The transverse-field Ising model on a closed ladder of 8 rungs with crossed diagonals, at Γ = 0.5

With Pauli matrices on 16 sites, H = C − Γ Σ Xᵢ and C = Σ J ZᵢZⱼ over 40 bonds:
J = 1 on the path 1–2–…–16, 1–8, 1–9, 1–10, 1–16, 2–9, 2–10, 2–11, 3–10, 3–11, 3–12, 4–11, 4–12, 4–13, 5–12, 5–13, 5–14, 6–13, 6–14, 6–15, 7–14, 7–15, 7–16, 8–15, 8–16, 9–16
Bound the lowest energy E₀.

Bounds are rounded outwards (lower ones down, upper ones up), and the values g(b) are rounded down before they are summed. Errors come from the printed bounds.

C is least, −24, in 2 configurations, such as {1,3,5,7,9,11,13,15} down, which frustrates 1–9, 2–10, 3–11, 4–12, 5–13, 6–14, 7–15, 8–16. So −24 − 16×0.5 = −32 ≤ E₀ ≤ −24. Give each site half of its bonds' energy, of size at most ½Σ|J|. Xᵢ anticommutes with that, so E₀ ≥ −16×√(0.5² + 2.5²) ≥ −40.793. That ignores frustration. Sharing out only 0.15C, and bounding the rest by C's minimum, E₀ ≥ −0.85×24 − 16×√(0.5² + 0.375²) ≥ −30.400.

No off-diagonal element is positive, so E₀ ≥ min Hψ/ψ over configurations, for any ψ > 0 (Barta). Take ψ = r^(C/2) with r = 0.656. If flipping site i raises C by 2bᵢ, then Hψ/ψ = Σ g(bᵢ) with g(b) = −b/2 − 0.5×0.656ᵇ, which is at least −2.561 at b = 5, −1.642 at 3, −0.828 at 1, −0.263 at −1, −0.272 at −3, −1.616 at −5. The worst configuration at 7 of the 25 values of C:
C | configurations | down spins of the worst | Hψ/ψ
−24 | 2 | {1,3,5,7,9,11,13,15} | 16g(3) ≥ −26.272
−18 | 32 | {1,3,5,7,9,11,13} | g(5) + 10g(3) + 4g(1) + g(−3) ≥ −22.565
−16 | 64 | {1,3,5,6,7,9,11,13} | 10g(3) + 4g(1) + 2g(−1) ≥ −20.258
−4 | 10,240 | {1,3,4,7,9,11} | g(5) + 4g(3) + 6g(1) + 5g(−3) ≥ −15.457
4 | 5760 | {1,3,7,9} | 2g(5) + 2g(3) + 4g(1) + 6g(−3) + 2g(−5) ≥ −16.582
12 | 1536 | {1,2,7,9} | g(5) + 6g(1) + 5g(−3) + 4g(−5) ≥ −15.353
40 | 2 | {} | 16g(−5) ≥ −25.856
The other 18 values of C give at least −20.704, so Barta's bound is E₀ ≥ −26.272.

The eigenvector certifies −24.67017 ≤ E₀ ≤ −24.67016. It has mean X ≈ 0.17, and weight ≈ 0.89 on the 2 minima of C. Optimized Barta and Rayleigh bounds, with sizes counted after symmetry, and errors from that upper end relative to the 0.67016 that it gains below −24:
  log ψ ∝ C (1 parameter): −26.251 (236%) and −24.500 (25%)
  a weight per bond (2 parameters): −24.727 (8.5%) and −24.581 (13%)
  + ZᵢZⱼ at distance 2 (3 parameters): −24.700 (4.5%) and −24.652 (2.7%)
  + all ZᵢZⱼ (5 parameters): −24.691 (3.1%) and −24.6625 (1.1%)
  + any function of each bᵢ (8 parameters, 0.1 s): −24.6722 (0.30%) and −24.6685 (0.25%)
Minimizing ⟨H⟩ subject only to ⟨O†O⟩ ≥ 0 needs no enumeration. It gives −24.786 (17%; 16 moments) with O spanned by 1 and single Paulis, −24.786 (17%; 35 moments) with bond ZZ too and −24.67110 (0.14%; 190 moments, 2 s) with all bond strings.

The two simple lower bounds at other fields, each retuned, with wC shared out among the sites and the rest bounded by C's minimum:
Γ | w | anticommutation ≥ | r | Barta ≥ | E₀ ≤
0.25 | 0.1 | −27.26 | 0.574 | −24.76 | −24.16
1 | 0.3 | −36.80 | 0.7432 | −30.57 | −26.72
3 | 0.9 | −62.40 | 0.8711 | −55.73 | −50.57
10 | 1 | −164.93 | 0.9537 | −162.80 | −160.89